3 particles with the Coulomb repulsion 1/r in a periodic 3D cell

3 identical classical particles lie in a periodic cell of volume 3, which is a 1 : 1 : 2 box. They and their images interact by v(r) = 1/r, in a uniform neutralizing background. Enclose e₀, the least value of the energy per particle e.

Bounds, including those on the frustration, are rounded outwards (lower ones down, upper ones up). Gaps come from the printed bounds.

The edges are 1.145, 1.145, 2.289, and the wave exp(2πik·x) with indices (n₁ n₂ n₃) has k² = q/5.241, where q = 4n₁² + 4n₂² + n₃². Take Ewald's split v = s + w with s = erfc(√π r)/r, and let a hat denote the Fourier transform. Then e = b + ½ Σ s(r) + ½ Σ m ŵ(k). The first sum is over a particle's partners and images, averaged over particles, and the second over k ≠ 0, with m = |Σ exp(2πik·x)|²/9. The constant is b = [−ŝ(0) − w(0)]/2 = −1.5. Both sums are nonnegative, and a particle's own images give 0.00725, so e₀ ≥ −1.4928.

A Bravais lattice fits if its reciprocal basis has integer indices with determinant ±3. The best found are:
basis | q | first three r (partners) | ½ Σ s | ½ Σ m ŵ | e, at most
(1 0 1) (0 1 1) (1 0 −2) | 5, 5, 8 | 0.935 (2), 1.145 (8), 1.322 (2) | 0.0357 | 0.0403 | −1.4240
(1 0 0) (0 1 1) (0 1 −2) | 4, 5, 8 | 0.853 (2), 1.079 (2), 1.145 (4) | 0.0523 | 0.0592 | −1.3885
(1 0 0) (0 1 0) (0 0 3) | 4, 4, 9 | 0.763 (2), 1.145 (4), 1.376 (8) | 0.0821 | 0.0804 | −1.3375
(0 0 1) (1 1 0) (1 −2 0) | 1, 8, 20 | 0.54 (2), 0.853 (4), 1.079 (2) | 0.42 | 0.96 | −0.12
None of 304 numerical descents beats the first.

Following Delsarte and Yudin, move a function g(x) = Σ g_k cos(2πk·x)/3 from the first sum to the second. Both stay nonnegative if g lies below s summed over images and g_k ≥ −ŵ(k), and the bound rises by [g₀ − g(0)]/2. Linear programs find g, and Taylor bounds on boxes prove the inequality. Gaps are relative to the 0.0760 between b and the upper bound. Unused waves have g_k = 0, so their ½ Σ m ŵ is dropped, which is listed for the best trial on the same scale. The relaxed (dual) optimum can give an unused wave an impossible m ≤ −0.002, and the first with k² < 5.5 is named.
q up to | waves | lower bound | gap | dropped | violated | seconds
1 | 2 | −1.4738 | 66% | 53% | m(1 0 0) = −0.23 | 0.2
5 | 16 | −1.4436 | 26% | 9.2% | m(1 0 3) = −0.26 | 0.3
12 | 46 | −1.4335 | 13% | under 0.1% | m(1 0 3) = −0.26 | 0.07
17 | 76 | −1.4308 | 8.9% | under 0.1% | – | 0.3
25 | 150 | −1.4308 | 8.9% | under 0.1% | – | 0.2
So −1.4308 ≤ e₀ ≤ −1.4240.

Some waves of the best certificate, with m averaged over those related by symmetry (uncertified; 0 means zero within the solvers' tolerance):
indices | number | q | k | ŵ | ŵ + g_k | m, relaxed | m, trial
(0 0 1) | 2 | 1 | 0.437 | 0.916 | 0.882 | 0 | 0
(0 0 2) | 2 | 4 | 0.874 | 0.0379 | 0 | 0.087 | 0
(1 0 0) | 4 | 4 | 0.874 | 0.0379 | 0.0176 | 0 | 0
(1 0 1) | 8 | 5 | 0.977 | 0.0167 | 0 | 0.39 | 0.50
(1 0 2) | 8 | 8 | 1.235 | 0.00172 | 0 | 0.71 | 0.50
(1 1 0) | 4 | 8 | 1.235 | 0.00172 | 0 | 0.62 | 0.50
(0 0 3) | 2 | 9 | 1.310 | 0.000842 | 0 | 0.72 | 1
(1 1 1) | 8 | 9 | 1.310 | 0.000842 | 0 | 0.30 | 0.25
(1 1 2) | 8 | 12 | 1.513 | 0.000105 | 0.00036 | 0 | 0.25
Over all waves, and from unrounded values, the trial's ½ Σ (ŵ + g_k) m is 7% of the gap, with 5% from (1 1 2), and its pairs' s − g is the rest.

The infinite bcc crystal has e = −1.4442. This cell provably frustrates it, by between 0.013 and 0.021 per particle.